Proving which isomer is lower

Example 1: cyanic acid or the triplet CHNO (SMILES [CH]=N[O]), in 6-31G

A. Cyanic acid (CHNO, SMILES OC#N). Its nuclei are fixed at these points, in Å:
O 0.107 −1.095 0
C 0.009 0.178 0
N −0.024 1.319 0
H −0.746 −1.544 0
We keep 16 electrons in 26 localized RHF/6-31G orbitals, and freeze 6 core electrons. They are 8 filled, 5 empty valence and 13 outer. Its Hartree–Fock energy is −167.63332 hartree.

B. The triplet CHNO (SMILES [CH]=N[O]). Its nuclei are fixed at these points, in Å:
C −0.018 −1.176 0
N 0.392 −0.003 0
O −0.201 1.081 0
H −1.025 −1.575 0
We keep 16 electrons in 26 localized ROHF/6-31G orbitals of the triplet, and freeze 6 core electrons. They are 7 filled, 2 half filled, 4 empty valence and 13 outer. Its Hartree–Fock energy is −167.49586 hartree.

Each has a Hamiltonian H in its orbitals, defined by its integrals rounded to doubles. Let E(A) and E(B) be their lowest energies as a singlet and a triplet respectively, in this finite basis and not the continuum. They are in millihartree, each measured from its own Hartree–Fock energy as rounded above. Hartree–Fock means the solution that our iterations reach, which need not be the lowest. Bounds are proved, rounding errors included, and other numbers are only computed. The bounds on each energy are rounded outwards, and their sums and differences come from the printed numbers. A solve can stop short of its optimum, usually by under 0.1 millihartree, so two solves of the same program can differ slightly. We want the change in total energy from A to B, with the nuclei fixed. Hartree–Fock puts it at 137.46, so it is D = 137.46 + E(B) − E(A).

To gauge the correlation, we look at some of the strongest pair excitations, which move both electrons of a filled orbital i to an empty one a. Each couples to Hartree–Fock by K = (ia|ia) and lies Δ above it, so mixing in that one alone changes the energy by Δ/2 − √(Δ²/4 + K²).
A. Pair excitations: π(C–N) → π*(C–N) has K = 158 and Δ = 913, which give −26.6; πz(C–N) → πz*(C–N) has K = 154 and Δ = 934, which give −24.7.
B. Pair excitations: πz(C–N) → πz*(C–N) has K = 158 and Δ = 772, which give −31.1; σ(N–O) → σ*(N–O) has K = 192 and Δ = 2751, which give −13.3.

A lower bound L comes from a semidefinite program that writes H − L as a sum of squares, plus terms that vanish at this electron number and spin. The P, Q and G conditions supply the squares O†O in which O is a sum of terms a_p a_q (P), of terms a†_p a†_q (Q), or of terms a†_p a_q and a constant (G). The T2′ condition supplies (C + u)†(C + u) + (C + v)(C + v)†, whose three-body parts cancel. Here C is a sum of cubic terms a†_p a_q a_r, and u and v are sums of single annihilators. For a singlet we use the doublet part of T2′, in which C has spin ½, and otherwise its terms that change S_z by ½, in the state with S_z = S. The dual program minimizes the energy over one- and two-electron density matrices that give the vanishing terms a zero mean and no allowed square a negative one. No real state need have these relaxed density matrices. A square's mean is a quadratic form in its coefficients, so each condition says that this form's matrix has no negative eigenvalue. To write it, we normal-order the terms with respect to Hartree–Fock, and count distinct products of spin-orbital operators as orthonormal.

Upper bounds come from selected-CI trial states. For each energy we try two or more choices of orbitals and starting point, suggested by a rough solve with T2′ in full, and keep the most promising.

Errors don't cancel when we bound each energy separately: a lower bound on D needs lower bounds on the energies that it adds and upper bounds on those that it subtracts. We first compute a series of bounds on each energy, from cheap to costly. To see which of them matter for D, we then start from the cheapest and bring in the others one at a time. Each step goes where the slack is, as judged from the bounds already in use. We estimate each energy as its trial state's plus the second-order perturbation correction, and a bound's slack as its distance from that estimate. If a lower bound passes the estimate, we measure the slack from that bound instead. Where a second-order correction has too many terms to sum, we estimate it from a random sample of them. Until the sign of D is proved, we aim to prove the sign of its present estimate. A lower bound is raised by allowing T2′ on more index triples pqr, with any u and v. Occupied means filled or half filled in Hartree–Fock, and outer orbitals are the empty ones beyond the valence shells. We give the lowest eigenvalue of that T2′ matrix at the previous lower bound's relaxed density matrices, in thousandths. A negative eigenvalue is a violation, and any above −0.05 is shown as 0.

We start with the smallest trial states, and the lower bounds from P, Q and G alone:
energy | determinants | in | upper bound | correction | estimate | lower bound
E(A) | 995 | localized orbitals | −268.08 | −69.75 | −337.83 | −416.79
E(B) | 2,000 | localized orbitals | −250.86 | −66.37 | −317.23 | −428.14
So D ≥ 137.46 − 428.14 + 268.08 = −22.60 and D ≤ 137.46 − 250.86 + 416.79 = 303.39, and we estimate D ≈ 158.06.

Step 1, aiming to prove D > 0. The slack that we can reduce is 69.75 above E(A) and 110.91 below E(B).
We take the next lower bound on E(B), which allows T2′ on the 2106 triples with q and r occupied, where the lowest eigenvalue is −31.6. Then E(B) ≥ −393.18, which gains 34.96.
So D ≥ 137.46 − 393.18 + 268.08 = 12.36.

That proves that A lies below B. We go on to narrow the interval.

Step 2. The slack that we can reduce is 78.96 below E(A), 69.75 above E(A), 75.95 below E(B) and 66.37 above E(B).
We take the next lower bound on E(A), which allows T2′ on the 1664 triples with q and r occupied, where the lowest eigenvalue is −20.7. Then E(A) ≥ −388.56, which gains 28.23.
So D ≤ 137.46 − 250.86 + 388.56 = 275.16.

Step 3. The slack that we can reduce is 50.73 below E(A), 69.75 above E(A), 75.95 below E(B) and 66.37 above E(B).
We take the next lower bound on E(B), which allows T2′ on the 8788 triples with at most one outer index, where the lowest eigenvalue is −26.1. Then E(B) ≥ −343.93, which gains 49.25.
So D ≥ 137.46 − 343.93 + 268.08 = 61.61.

Step 4. The slack that we can reduce is 50.73 below E(A), 69.75 above E(A), 26.70 below E(B) and 66.37 above E(B).
We take the next trial state for E(A), of about 5,000 determinants. Then E(A) ≤ −305.96, which gains 37.88, and the correction of −27.07 makes the estimate −333.03.
So D ≥ 137.46 − 343.93 + 305.96 = 99.49.

Step 5. The slack that we can reduce is 55.53 below E(A), 27.07 above E(A), 26.70 below E(B) and 66.37 above E(B).
We take the next trial state for E(B), of about 40,000 determinants. Then E(B) ≤ −302.31, which gains 51.45, and the correction of −20.90 makes the estimate −323.21.
So D ≤ 137.46 − 302.31 + 388.56 = 223.71.

Step 6. The slack that we can reduce is 55.53 below E(A), 27.07 above E(A), 20.72 below E(B) and 20.90 above E(B).
We take the next lower bound on E(A), which allows T2′ on the 8788 triples with at most one outer index, where the lowest eigenvalue is −20.1. Then E(A) ≥ −348.55, which gains 40.01.
So D ≤ 137.46 − 302.31 + 348.55 = 183.70.

Step 7. The slack that we can reduce is 15.52 below E(A), 27.07 above E(A), 20.72 below E(B) and 20.90 above E(B).
We take the next trial state for E(A), of about 50,000 determinants. Then E(A) ≤ −323.40, which gains 17.44, and the correction of −11.18 makes the estimate −334.58.
So D ≥ 137.46 − 343.93 + 323.40 = 116.93.

Step 8. The slack that we can reduce is 13.97 below E(A), 11.18 above E(A), 20.72 below E(B) and 20.90 above E(B).
We take the next trial state for E(B), of about 200,000 determinants. Then E(B) ≤ −312.87, which gains 10.56, and the correction of −12.44 makes the estimate −325.31.
So D ≤ 137.46 − 312.87 + 348.55 = 173.14.

Step 9. The slack that we can reduce is 13.97 below E(A), 11.18 above E(A), 18.62 below E(B) and 12.44 above E(B).
We take the next lower bound on E(B), which allows T2′ on all 17576 triples, where the lowest eigenvalue is −4.6. Then E(B) ≥ −328.79, which gains 15.14.
So D ≥ 137.46 − 328.79 + 323.40 = 132.07.

Step 10. The slack that we can reduce is 13.97 below E(A), 11.18 above E(A) and 12.44 above E(B).
We take the next lower bound on E(A), which allows T2′ on all 17576 triples, where the lowest eigenvalue is −3.2. Then E(A) ≥ −338.07, which gains 10.48.
So D ≤ 137.46 − 312.87 + 338.07 = 162.66.

Step 11. The slack that we can reduce is 11.18 above E(A) and 12.44 above E(B).
We take the next trial state for E(B), of about 1 million determinants. Then E(B) ≤ −319.33, which gains 6.46, and the correction of −5.65 makes the estimate −324.98.
So D ≤ 137.46 − 319.33 + 338.07 = 156.20.

Step 12. The slack that we can reduce is 11.18 above E(A) and 5.65 above E(B).
We take the next trial state for E(A), of about 250,000 determinants. Then E(A) ≤ −329.61, which gains 6.21, and the correction of −5.77 makes the estimate −335.38.
So D ≥ 137.46 − 328.79 + 329.61 = 138.28.

Step 13. The slack that we can reduce is 5.77 above E(A) and 5.65 above E(B).
We take the next trial state for E(A), of about 2.5 million determinants. Then E(A) ≤ −333.92, which gains 4.31, and the correction of −1.34 makes the estimate −335.26.
So D ≥ 137.46 − 328.79 + 333.92 = 142.59.

Step 14. The slack that we can reduce is 5.65 above E(B).
We take the next trial state for E(B), of about 2.2 million determinants. Then E(B) ≤ −321.34, which gains 2.01, and the correction of −2.93 makes the estimate −324.27.
So D ≤ 137.46 − 321.34 + 338.07 = 154.19.

In the end 142.59 ≤ D ≤ 154.19, which is about 89.5 to 96.8 kcal/mol. The estimated slack that remains is 7.33 in the lower bounds and 4.27 in the upper bounds.

Example 2: the radical CHN₂O (SMILES O=C1[N]N1) or the radical CHN₂O (SMILES N=N[C]=O), in 6-31G

The definitions and methods carry over from above, with every symbol now referring to this example.

A. The radical CHN₂O (SMILES O=C1[N]N1, with its heavy atoms numbered from the left). Its nuclei are fixed at these points, in Å:
O −0.019 −0.102 −1.468
C 0.013 0.086 −0.312
N3 −0.026 0.797 0.806
N4 0.112 −0.592 0.925
H −0.521 −1.134 1.5
We keep 21 electrons in 34 localized ROHF/6-31G orbitals of the doublet, and freeze 8 core electrons. They are 10 filled, 1 half filled, 6 empty valence and 17 outer. Its Hartree–Fock energy is −221.92983 hartree.

B. The radical CHN₂O (SMILES N=N[C]=O, with its heavy atoms numbered from the left). Its nuclei are fixed at these points, in Å:
N1 −0.227 −1.726 0
N2 0.229 −0.534 0
C −0.062 0.635 0
O −0.023 1.8 0
H 0.552 −2.389 0
We keep 21 electrons in 34 localized ROHF/6-31G orbitals of the doublet, and freeze 8 core electrons. They are 10 filled, 1 half filled, 6 empty valence and 17 outer. Its Hartree–Fock energy is −221.99240 hartree.

Let E(A) and E(B) be their lowest doublet energies, in this finite basis and not the continuum. They are in millihartree, each measured from its own Hartree–Fock energy as rounded above. We want the change in total energy from A to B, with the nuclei fixed. Hartree–Fock puts it at −62.57, so it is D = −62.57 + E(B) − E(A).

A. Pair excitations: π(O–C) → π*(O–C) has K = 144 and Δ = 1024, which give −19.9; σ(N4–H) → σ*(N4–H) has K = 156 and Δ = 1928, which give −12.5.
B. Pair excitations: σ(N1–H) → σ*(N1–H) has K = 173 and Δ = 1872, which give −15.9; σ(N1–N2) → σ*(N1–N2) has K = 186 and Δ = 2561, which give −13.4.

We take the state with S_z = S, and use the terms of T2′ that change S_z by ½.

We start with the smallest trial states, and the lower bounds from P, Q and G alone:
energy | determinants | in | upper bound | correction | estimate | lower bound
E(A) | 3,000 | localized orbitals | −332.07 | −126.52 | −458.59 | −601.81
E(B) | 3,000 | localized orbitals | −342.77 | −97.02 | −439.79 | −584.75
So D ≥ −62.57 − 584.75 + 332.07 = −315.25 and D ≤ −62.57 − 342.77 + 601.81 = 196.47, and we estimate D ≈ −43.77.

Step 1, aiming to prove D < 0. The slack that we can reduce is 143.22 below E(A) and 97.02 above E(B).
We take the next lower bound on E(A), which allows T2′ on the 9680 triples with at least two indices occupied, where the lowest eigenvalue is −44.1. Then E(A) ≥ −523.80, which gains 78.01.
So D ≤ −62.57 − 342.77 + 523.80 = 118.46.

Step 2, aiming to prove D < 0. The slack that we can reduce is 65.21 below E(A) and 97.02 above E(B).
We take the next trial state for E(B), of about 15,000 determinants. Then E(B) ≤ −383.52, which gains 40.75, and the correction of −56.16 makes the estimate −439.68.
So D ≤ −62.57 − 383.52 + 523.80 = 77.71.

Step 3, aiming to prove D < 0. The slack that we can reduce is 65.21 below E(A) and 56.16 above E(B).
We take the next lower bound on E(A), which allows T2′ on the 27137 triples with at least one index occupied, where the lowest eigenvalue is −15.0. Then E(A) ≥ −464.02, which gains 59.78.
So D ≤ −62.57 − 383.52 + 464.02 = 17.93.

Step 4, aiming to prove D < 0. The slack that we can reduce is 5.43 below E(A) and 56.16 above E(B).
We take the next trial state for E(B), of about 300,000 determinants. Then E(B) ≤ −419.50, which gains 35.98, and the correction of −19.78 makes the estimate −439.28.
So D ≤ −62.57 − 419.50 + 464.02 = −18.05.

That proves that B lies below A. We go on to narrow the interval.

Step 5. The slack that we can reduce is 5.43 below E(A), 126.52 above E(A), 145.47 below E(B) and 19.78 above E(B).
We take the next lower bound on E(B), which allows T2′ on the 9680 triples with at least two indices occupied, where the lowest eigenvalue is −45.5. Then E(B) ≥ −516.26, which gains 68.49.
So D ≥ −62.57 − 516.26 + 332.07 = −246.76.

Step 6. The slack that we can reduce is 5.43 below E(A), 126.52 above E(A), 76.98 below E(B) and 19.78 above E(B).
We take the next trial state for E(A), of about 30,000 determinants. Then E(A) ≤ −392.22, which gains 60.15, and the correction of −54.45 makes the estimate −446.67.
So D ≥ −62.57 − 516.26 + 392.22 = −186.61.

Step 7. The slack that we can reduce is 17.35 below E(A), 54.45 above E(A), 76.98 below E(B) and 19.78 above E(B).
We take the next lower bound on E(B), which allows T2′ on the 27137 triples with at least one index occupied, where the lowest eigenvalue is −14.4. Then E(B) ≥ −455.35, which gains 60.91.
So D ≥ −62.57 − 455.35 + 392.22 = −125.70.

Step 8. The slack that we can reduce is 17.35 below E(A), 54.45 above E(A), 16.07 below E(B) and 19.78 above E(B).
We take the next trial state for E(A), of about 150,000 determinants. Then E(A) ≤ −413.63, which gains 21.41, and the correction of −35.00 makes the estimate −448.63.
So D ≥ −62.57 − 455.35 + 413.63 = −104.29.

Step 9. The slack that we can reduce is 15.39 below E(A), 35.00 above E(A), 16.07 below E(B) and 19.78 above E(B).
We take the next trial state for E(A), of about 1.9 million determinants. Then E(A) ≤ −434.69, which gains 21.06, and the correction of −15.86 makes the estimate −450.55.
So D ≥ −62.57 − 455.35 + 434.69 = −83.23.

Step 10. The slack that we can reduce is 13.47 below E(A), 16.07 below E(B) and 19.78 above E(B).
We take the next trial state for E(B), of about 1.5 million determinants. Then E(B) ≤ −430.56, which gains 11.06, and the correction of −11.92 makes the estimate −442.48.
So D ≤ −62.57 − 430.56 + 464.02 = −29.11.

Step 11. The slack that we can reduce is 13.47 below E(A), 12.87 below E(B) and 11.92 above E(B).
We take the next lower bound on E(A), which allows T2′ on all 39304 triples, where the lowest eigenvalue is −2.4. Then E(A) ≥ −458.48, which gains 5.54.
So D ≤ −62.57 − 430.56 + 458.48 = −34.65.

Step 12. The slack that we can reduce is 12.87 below E(B) and 11.92 above E(B).
We take the next lower bound on E(B), which allows T2′ on all 39304 triples, where the lowest eigenvalue is −2.5. Then E(B) ≥ −449.49, which gains 5.86.
So D ≥ −62.57 − 449.49 + 434.69 = −77.37.

Step 13. The slack that we can reduce is 11.92 above E(B).
We take the next trial state for E(B), of about 2.8 million determinants. Then E(B) ≤ −433.72, which gains 3.16, and the correction of −9.12 makes the estimate −442.84.
So D ≤ −62.57 − 433.72 + 458.48 = −37.81.

In the end −77.37 ≤ D ≤ −37.81, which is about −48.5 to −23.7 kcal/mol. The estimated slack that remains is 14.58 in the lower bounds and 24.98 in the upper bounds.

Example 3: ethenethiol or triplet ethenethiol, in 6-31G

The definitions and methods carry over from above, with every symbol now referring to this example.

A. Ethenethiol (C₂H₄S, SMILES C=CS, with its heavy atoms numbered from the left). Its nuclei are fixed at these points, in Å:
C1 0.272 −1.646 0
C2 −0.51 −0.58 0
S 0.03 1.087 0
H4 1.346 −1.57 0
H5 −0.145 −2.637 0
H6 −1.587 −0.642 0
H7 1.336 0.82 0
We keep 18 electrons in 32 localized RHF/6-31G orbitals, and freeze 14 core electrons. They are 9 filled, 7 empty valence and 16 outer. Its Hartree–Fock energy is −475.47183 hartree.

B. Triplet ethenethiol (C₂H₄S, SMILES C=CS, with its heavy atoms numbered from the left). Its nuclei are fixed at these points, in Å:
C1 −0.041 0.24 −1.678
C2 0.148 −0.586 −0.544
S −0.037 0.071 1.08
H4 0.784 0.781 −2.112
H5 −1.026 0.475 −2.061
H6 −0.079 −1.641 −0.545
H7 0.277 1.33 0.769
We keep 18 electrons in 32 localized ROHF/6-31G orbitals of the triplet, and freeze 14 core electrons. They are 8 filled, 2 half filled, 6 empty valence and 16 outer. Its Hartree–Fock energy is −475.40226 hartree.

Let E(A) and E(B) be their lowest energies as a singlet and a triplet respectively, in this finite basis and not the continuum. They are in millihartree, each measured from its own Hartree–Fock energy as rounded above. We want the change in total energy from A to B, with the nuclei fixed. Hartree–Fock puts it at 69.57, so it is D = 69.57 + E(B) − E(A).

A. Pair excitations: πz(C1–C2) → πz*(C1–C2) has K = 138 and Δ = 658, which give −27.8; σ(S–H7) → σ*(S–H7) has K = 141 and Δ = 1403, which give −14.0.
B. Pair excitations: σ(S–H7) → σ*(S–H7) has K = 140 and Δ = 1396, which give −13.9; σ(C1–H4) → σ*(C1–H4) has K = 154 and Δ = 1796, which give −13.1.

For a singlet we use the doublet part of T2′, in which C has spin ½, and otherwise its terms that change S_z by ½, in the state with S_z = S.

We start with the smallest trial states, and the lower bounds from P, Q and G alone:
energy | determinants | in | upper bound | correction | estimate | lower bound
E(A) | 3,000 | localized orbitals | −235.32 | −34.75 | −270.07 | −363.60
E(B) | 999 | localized orbitals | −165.12 | −64.15 | −229.27 | −330.65
So D ≥ 69.57 − 330.65 + 235.32 = −25.76 and D ≤ 69.57 − 165.12 + 363.60 = 268.05, and we estimate D ≈ 110.37.

Step 1, aiming to prove D > 0. The slack that we can reduce is 34.75 above E(A) and 101.38 below E(B).
We take the next lower bound on E(B), which allows T2′ on the 7600 triples with at least two indices occupied, where the lowest eigenvalue is −35.8. Then E(B) ≥ −278.32, which gains 52.33.
So D ≥ 69.57 − 278.32 + 235.32 = 26.57.

That proves that A lies below B. We go on to narrow the interval.

Step 2. The slack that we can reduce is 93.53 below E(A), 34.75 above E(A), 49.05 below E(B) and 64.15 above E(B).
We take the next lower bound on E(A), which allows T2′ on the 6318 triples with at least two indices occupied, where the lowest eigenvalue is −32.9. Then E(A) ≥ −315.25, which gains 48.35.
So D ≤ 69.57 − 165.12 + 315.25 = 219.70.

Step 3. The slack that we can reduce is 45.18 below E(A), 34.75 above E(A), 49.05 below E(B) and 64.15 above E(B).
We take the next trial state for E(B), of about 20,000 determinants. Then E(B) ≤ −219.75, which gains 54.63, and the correction of −20.75 makes the estimate −240.50.
So D ≤ 69.57 − 219.75 + 315.25 = 165.07.

Step 4. The slack that we can reduce is 45.18 below E(A), 34.75 above E(A), 37.82 below E(B) and 20.75 above E(B).
We take the next lower bound on E(A), which allows T2′ on the 20601 triples with at least one index occupied, where the lowest eigenvalue is −10.3. Then E(A) ≥ −278.93, which gains 36.32.
So D ≤ 69.57 − 219.75 + 278.93 = 128.75.

Step 5. The slack that we can reduce is 8.86 below E(A), 34.75 above E(A), 37.82 below E(B) and 20.75 above E(B).
We take the next lower bound on E(B), which allows T2′ on the 22120 triples with at least one index occupied, where the lowest eigenvalue is −9.5. Then E(B) ≥ −247.29, which gains 31.03.
So D ≥ 69.57 − 247.29 + 235.32 = 57.60.

Step 6. The slack that we can reduce is 8.86 below E(A), 34.75 above E(A), 6.79 below E(B) and 20.75 above E(B).
We take the next trial state for E(A), of about 15,000 determinants. Then E(A) ≤ −254.04, which gains 18.72, and the correction of −17.41 makes the estimate −271.45.
So D ≥ 69.57 − 247.29 + 254.04 = 76.32.

Step 7. The slack that we can reduce is 7.48 below E(A), 17.41 above E(A), 6.79 below E(B) and 20.75 above E(B).
We take the next trial state for E(B), of about 200,000 determinants. Then E(B) ≤ −232.81, which gains 13.06, and the correction of −10.06 makes the estimate −242.87.
So D ≤ 69.57 − 232.81 + 278.93 = 115.69.

Step 8. The slack that we can reduce is 7.48 below E(A), 17.41 above E(A), 4.42 below E(B) and 10.06 above E(B).
We take the next trial state for E(A), of about 75,000 determinants. Then E(A) ≤ −262.62, which gains 8.58, and the correction of −9.95 makes the estimate −272.57.
So D ≥ 69.57 − 247.29 + 262.62 = 84.90.

Step 9. The slack that we can reduce is 6.36 below E(A), 9.95 above E(A), 4.42 below E(B) and 10.06 above E(B).
We take the next trial state for E(B), of about 1.8 million determinants. Then E(B) ≤ −238.56, which gains 5.75, and the correction of −3.38 makes the estimate −241.94.
So D ≤ 69.57 − 238.56 + 278.93 = 109.94.

Step 10. The slack that we can reduce is 6.36 below E(A), 9.95 above E(A) and 5.35 below E(B).
We take the next trial state for E(A), of about 370,000 determinants. Then E(A) ≤ −267.40, which gains 4.78, and the correction of −5.16 makes the estimate −272.56.
So D ≥ 69.57 − 247.29 + 267.40 = 89.68.

Step 11. The slack that we can reduce is 6.37 below E(A), 5.16 above E(A) and 5.35 below E(B).
We take the next lower bound on E(A), which allows T2′ on all 32768 triples, where the lowest eigenvalue is −1.7. Then E(A) ≥ −275.76, which gains 3.17.
So D ≤ 69.57 − 238.56 + 275.76 = 106.77.

Step 12. The slack that we can reduce is 5.16 above E(A) and 5.35 below E(B).
We take the next lower bound on E(B), which allows T2′ on all 32768 triples, where the lowest eigenvalue is −1.2. Then E(B) ≥ −245.30, which gains 1.99.
So D ≥ 69.57 − 245.30 + 267.40 = 91.67.

Step 13. The slack that we can reduce is 5.16 above E(A).
We take the next trial state for E(A), of about 2.3 million determinants. Then E(A) ≤ −270.78, which gains 3.38, and the correction of −2.30 makes the estimate −273.08.
So D ≥ 69.57 − 245.30 + 270.78 = 95.05.

In the end 95.05 ≤ D ≤ 106.77, which is about 59.6 to 67.0 kcal/mol. The estimated slack that remains is 6.04 in the lower bounds and 5.68 in the upper bounds.